Moment hierarchy for the mixed-spin (1, 1/2) Heisenberg model on the two-sublattice hyperhoneycomb lattice, J = (0.5, 1)

Spins 1 (A sites) and 1/2 (B sites) sit on the infinite hyperhoneycomb lattice (the three-coordinated net (10,3)-b). Its 3D cell has four sites (A1, A2, B1, B2), and B1(0,1,0) is B1 shifted by (0,1,0) cells. Each cell's six bonds form two symmetry classes:
class 1, J₁ = 0.5: A1–B2, A2–B1 (making dimers)
class 2, J₂ = 1: A1–B1, A1–B1(0,1,0), A2–B2(0,0,−1), A2–B2(1,0,−1) (making chains)
H = Σ J Sᵢ·Sⱼ counts each bond once, with ħ = 1. Bound the ground-state energy per site, e.

Bounds and proved ranges are rounded outwards (lower ends down, upper ends up). Gaps and percentages come from the printed numbers.

Let c₁, c₂ be the means of ⟨S·S⟩ over each class. Then e = 0.25 c₁ + c₂. Squares give a first bound. Their four-spin terms cancel by S×S = iS, and an unbonded pair is given its extreme S·S.
Let S be B1's spin, and L₁ the spin of A2 and L₂ the sum over A1, A1(0,−1,0). For U = −3.37 S − 0.23 L₁ − 0.5 L₂ + iS×(0.46 L₁ + L₂) and V = 1.69 + S·(0.46 L₁ + L₂),
  0 ≤ U†·U + V² = 11.373775 + 5.7822 S·L₁ + 11.49 S·L₂ + 0.2116 L₁² + 0.92 L₁·L₂ + L₂².
On average S·L₁ = c₁, S·L₂ = 2c₂, L₁² = 2, L₁·L₂ ≤ 2 and L₂² ≤ 6, so 5.7822 c₁ + 22.98 c₂ ≥ −19.636975.
Multiplying by 0.04352 gives e ≥ −0.85461 + R, with the remainder R = −0.00165 c₁ − 0.00009 c₂ (rounded away from zero). Since c₁ ≤ 1/2 and c₂ ≤ 1/2, R ≥ −0.00087. So e ≥ −0.8555.

Any state bounds e from above. These repeat a unit along the given cell vectors, perhaps with commuting or disjoint gates on top, so that interval arithmetic can evaluate them on the infinite lattice.
optimized unit | repeated by | e ≤
four unentangled spins | (1,0,0) (0,1,0) (0,0,1) | −0.625 + 10⁻⁶
four spins with 6 commuting gates exp(−iθSᶻSᶻ), one a bond, in local axes | (1,0,0) (0,1,0) (0,0,1) | −0.7950
two 8-site clusters | (2,−1,−1) (1,1,0) (0,1,−1) | −0.7764
two 8-site clusters joined by two 4-site and one 3-site gate | (2,1,−1) (1,−1,0) (0,1,1) | −0.8017

The matrix ⟨P†Q⟩ over any list of operators is positive semidefinite in every state. A ground state averaged over symmetries keeps its energy, so entries can be equated under translations and 8 point operations, and many vanish or coincide by spin symmetries and time reversal. Optimizing over the remaining entries, or moments, is a semidefinite program, whose dual certificate is verified in interval arithmetic. Lists are centred on A1 and B1, with 1 included, and reach is the sum of an operator's sites' distances from the centre, in bonds. For example, with A1, B2, B1 as sites 0 to 2, the matrix's real part, summed over components, includes
P \ Q | S₀ | S₁ | S₂ | iS₀×S₁ | iS₀×S₂
S₀ | 2 | c₁ | c₂ | −c₁ | −c₂
S₁ | c₁ | 3/4 | ⟨S₁·S₂⟩ | c₁ | 0
S₂ | c₂ | ⟨S₁·S₂⟩ | 3/4 | 0 | c₂
iS₀×S₁ | −c₁ | c₁ | 0 | 1 − (1/2)c₁ | 2⟨S₁·S₂⟩ − Re⟨(S₀·S₁)(S₀·S₂)⟩
iS₀×S₂ | −c₂ | 0 | c₂ | 2⟨S₁·S₂⟩ − Re⟨(S₀·S₁)(S₀·S₂)⟩ | 1 − (1/2)c₂

rung | operators added (how many at each centre) | moments | e ≥ | relative gap to −0.8017 | uncertified c₁, c₂ | seconds
1 | Sᵢ to reach 1 (4+4) | 6 | −1.5310 | 91% | −1.225, −1.225 | <0.1
2 | Sᵢ to reach 5 (84+84) | 204 | −1.5310 | 91% | −1.225, −1.225 | 0.1
3 | Sᵢ·Sⱼ on bonds to reach 7 (45+45) | 347 | −1.0041 | 25% | −0.709, −0.827 | 0.2
4 | Sᵢ×Sⱼ on bonds to reach 5 (21+21) | 459 | −0.8709 | 8.6% | −0.546, −0.734 | 0.3
5 | rank-2 SᵢSⱼ on bonds to reach 5 (21+21) | 459 | −0.8709 | 8.6% | −0.546, −0.734 | 0.3
6 | products of spins two steps apart to reach 2 (27+27) | 738 | −0.8320 | 3.8% | −0.484, −0.711 | 0.6
7 | three-spin products to reach 3 (36+36) | 1328 | −0.8272 | 3.2% | −0.484, −0.706 | 2
8 | Sᵢ×Sⱼ on bonds to reach 11 (159+159); rank-2 SᵢSⱼ on bonds to reach 7 (45+45); products of spins two steps apart to reach 6 (162+162); three-spin products to reach 8 (120+120) | 6943 | −0.8242 | 2.8% | −0.478, −0.705 | 140
Rank 2 is the symmetric traceless part of the tensor product, and pairs two steps apart get all three products. Three-spin products live on connected triples, as Sᵢ(Sⱼ·Sₖ) and Sᵢ·(Sⱼ×Sₖ). The levels of a three-arm star require c₁ + 2c₂ ≥ −2, but rungs 1, 2, 3, 4 and 5 have −3.675, −3.675, −2.363, −2.014 and −2.014. Rung 6 has −1.906.

Starting from rung 7's −0.8272, each group of operators is either dropped or extended by one shell, and the extensions' gains were used to choose rung 8:
operators | e ≥ if dropped | next reach (how many) | moments | e ≥ if extended
Sᵢ | −0.8359 | 6 (140+140) | 1833 | −0.8272
Sᵢ·Sⱼ on bonds | −0.8276 | 9 (93+93) | 1581 | −0.8272
Sᵢ×Sⱼ on bonds | −0.8389 | 7 (45+45) | 1630 | −0.8262
rank-2 SᵢSⱼ on bonds | −0.8272 | 7 (45+45) | 1630 | −0.8272
products of spins two steps apart | −0.8298 | 4 (72+72) | 1781 | −0.8260
three-spin products | −0.8320 | 5 (48+48) | 1595 | −0.8268
Dropping Sᵢ×Sⱼ on bonds costs most, 0.0117 or 46% of that rung's gap. Of the extensions that were run, that of products of spins two steps apart gains most, 0.0012 or 4.7% of that rung's gap. Adding Sᵢ·Sⱼ on bonds gained 0.5269 at first, but only 0.0004 of that is lost by dropping them now.

Rung 8 raises the −0.8555 worked out above to −0.8242, with a separate certificate that isn't printed. So −0.8242 ≤ e ≤ −0.8017, which is 0.1767 to 0.1992 below the unentangled state's −0.625. Quantum Monte Carlo on 1024 sites at temperature 1/20 gives an uncertified −0.8161 ± 0.0001, 36% of the way from the lower bound to the upper. Minimizing and maximizing a mean under rung 7 and e ≤ −0.8017 bounds it too.
symmetry-averaged mean | rung 8, uncertified | best trial state | proved range
c₁ | −0.478 | −0.366 | −0.671 to −0.272
c₂ | −0.705 | −0.710 | −0.734 to −0.634
S·S on A1–A2 (2 steps) | 0.839 | not run | 0.528 to 0.953
S·S on A1–A1(0,1,0) (2 steps) | 0.900 | not run | 0.657 to 0.983
S·S on A1–B2(1,0,0) (3 steps) | −0.343 | not run | −0.540 to −0.070
S·S on A1–B2(0,1,0) (3 steps) | −0.347 | not run | −0.528 to −0.064
S·S on A1–A1(1,0,0) (4 steps) | 0.814 | not run | not run

At other values of J₁, rung 7 and a state with commuting gates, its repeating unit and angles chosen afresh for each row, give these bounds, beside the rung's uncertified means:
J₁ | e ≥ | e ≤ | relative gap | c₁ | c₂ | S·S on A1–A2
−0.1 | −0.7495 | −0.7097 | 5.6% | 0.32 | −0.73 | −0.87
0.1 | −0.7477 | −0.7102 | 5.3% | −0.30 | −0.73 | 0.75
0.3 | −0.7829 | −0.7495 | 4.5% | −0.40 | −0.72 | 0.81
0.7 | −0.8793 | −0.8465 | 3.9% | −0.56 | −0.68 | 0.88
0.9 | −0.9382 | −0.9036 | 3.8% | −0.62 | −0.66 | 0.90
1.3 | −1.0723 | −1.0328 | 3.8% | −0.72 | −0.61 | 0.90